Random springs in a harmonic two-sublattice square lattice: the zero-point energy

Atoms of mass 1 (A) and 1/4 (B) on the infinite two-sublattice square lattice (A and B sites alternate as on a chessboard) have one displacement x each. An A site (1/2 of all) has 4 neighbours, and a B site has 4 neighbours. A bond costs ½K(x_i − x_j)², with K = 1, and each site has a tether ½x². Independently, with probability 1/4, each bond has its stiffness multiplied by 4.
Bound the quantum ground-state energy per atom, e, with ħ = 1.

Bounds and ranges, including those in percent, are rounded outwards (lower ends down, upper ends up). Gaps and other percentages come from the printed bounds.

Let ξ = 1 or 4 be the factor on a bond's stiffness, so that ξ_k = ⟨ξᵏ⟩ = 7/4, 19/4, 67/4, 259/4. With D the force-constant matrix in mass-weighted coordinates, e = ½ tr √D per atom. This is 1.64281 to 1.64282 if every ξ = 1, and 2.99723 to 2.99724 if every ξ = 4. It is jointly concave in the ξ's and, as a trace norm, jointly convex in their square roots. By Jensen's inequality, the uniform crystal with ξ = 7/4 gives e ≤ 2.0675, and that with ξ = 25/16 = ⟨√ξ⟩² gives e ≥ 1.9700. Raising one ξ lowers D^(−1/2), and with it the slope of e in any other, so e is also concave in the probability. Two pure domains thus give e ≥ 3/4 × 1.64281 + 1/4 × 2.99723 ≥ 1.9814.

At most μ₀ = 1 mode per atom can have ω > 0. The moments μ_k = tr Dᵏ per atom are sums over closed walks on the springs. Staying on one has the weight K(1/m_i + 1/m_j), and stepping to another at the same atom ±K/m (a tether is a spring with one end fixed). Using one bond j times brings a factor ξ_j:
μ₁ = 5/2 + 10ξ₁ = 20
μ₂ = 17/2 + 68ξ₁ + 50ξ₂ + 102ξ₁² = 5419/8
μ₃ = 65/2 + 390ξ₁ + 510ξ₂ + 1170ξ₁² + 250ξ₃ + 1530ξ₁ξ₂ + 780ξ₁³ = 444905/16
μ₄ = 257/2 + 2056ξ₁ + 3756ξ₂ + 9252ξ₁² + 3400ξ₃ + 22536ξ₁ξ₂ + 12336ξ₁³ + 1250ξ₄ + 10200ξ₁ξ₃ + 6642ξ₂² + 22920ξ₁²ξ₂ + 3212ξ₁⁴ = 80231683/64

Now 2e sums ω over the modes, and μ_k sums ω²ᵏ. By Hölder's inequality, e ≤ ½√(μ₀μ₁) ≤ 2.2361 and e ≥ ½√(μ₁³/μ₂) ≥ 1.7183. Polynomials that are nonnegative for ω ≥ 0 and have no odd power beyond ω, summed over the modes, do better:
(ω − 3)²(ω − 7)²(ω² + 20ω + 121) = ω⁶ − 137ω⁴ + 9223ω² − 42000ω + 53361 ≥ 0, so 84000e ≤ 53361μ₀ + 9223μ₁ − 137μ₂ + μ₃, or e ≤ 2.0575.
ω(ω − 4)²(ω − 7)²(149ω³ + 3278ω² + 25589ω + 74536) = 149ω⁸ − 20154ω⁶ + 987029ω⁴ − 25852400ω² + 58436224ω ≥ 0, so 116872448e ≥ 25852400μ₁ − 987029μ₂ + 20154μ₃ − 149μ₄, or e ≥ 1.9002.

Such polynomials with n double roots need the moments up to μ_2n, and the best roots are Gauss nodes. The moments are exact, from an expansion in the fluctuations of ξ with the listed number of terms.
n | μ_2n/μ_(2n−1) | terms | e ≥ | e ≤ | gap/upper bound | seconds from n − 1 to n
2 | 45.1 | 222 | 1.9007 | 2.0542 | 7.5% | 0.004
3 | 50.7 | 1638 | 1.9778 | 2.0315 | 2.6% | 0.01
4 | 55.1 | 11416 | 2.0061 | 2.0270 | 1.0% | 0.05
5 | 58.7 | 76856 | 2.0160 | 2.0256 | 0.47% | 0.5
6 | 61.6 | 506640 | 2.0193 | 2.0249 | 0.28% | 4
7 | 64.0 | 3294360 | 2.02279 | 2.02444 | 0.082% | 29
In all, 2.02279 ≤ e ≤ 2.02444.

The random mixture lies 2.08% to 2.18% above two pure domains. At other probabilities, with n = 6:
probability | μ₁ | μ₂ | e ≥ | e ≤ | excess over domains
0.1 | 15.5 | 394.28 | 1.7949 | 1.7994 | 0.9% to 1.2%
0.5 | 27.5 | 1241 | 2.3724 | 2.3765 | 2.2% to 2.5%
0.75 | 35 | 1919.375 | 2.6965 | 2.6999 | 1.4% to 1.6%
0.9 | 39.5 | 2381.48 | 2.87857 | 2.88134 | 0.58% to 0.69%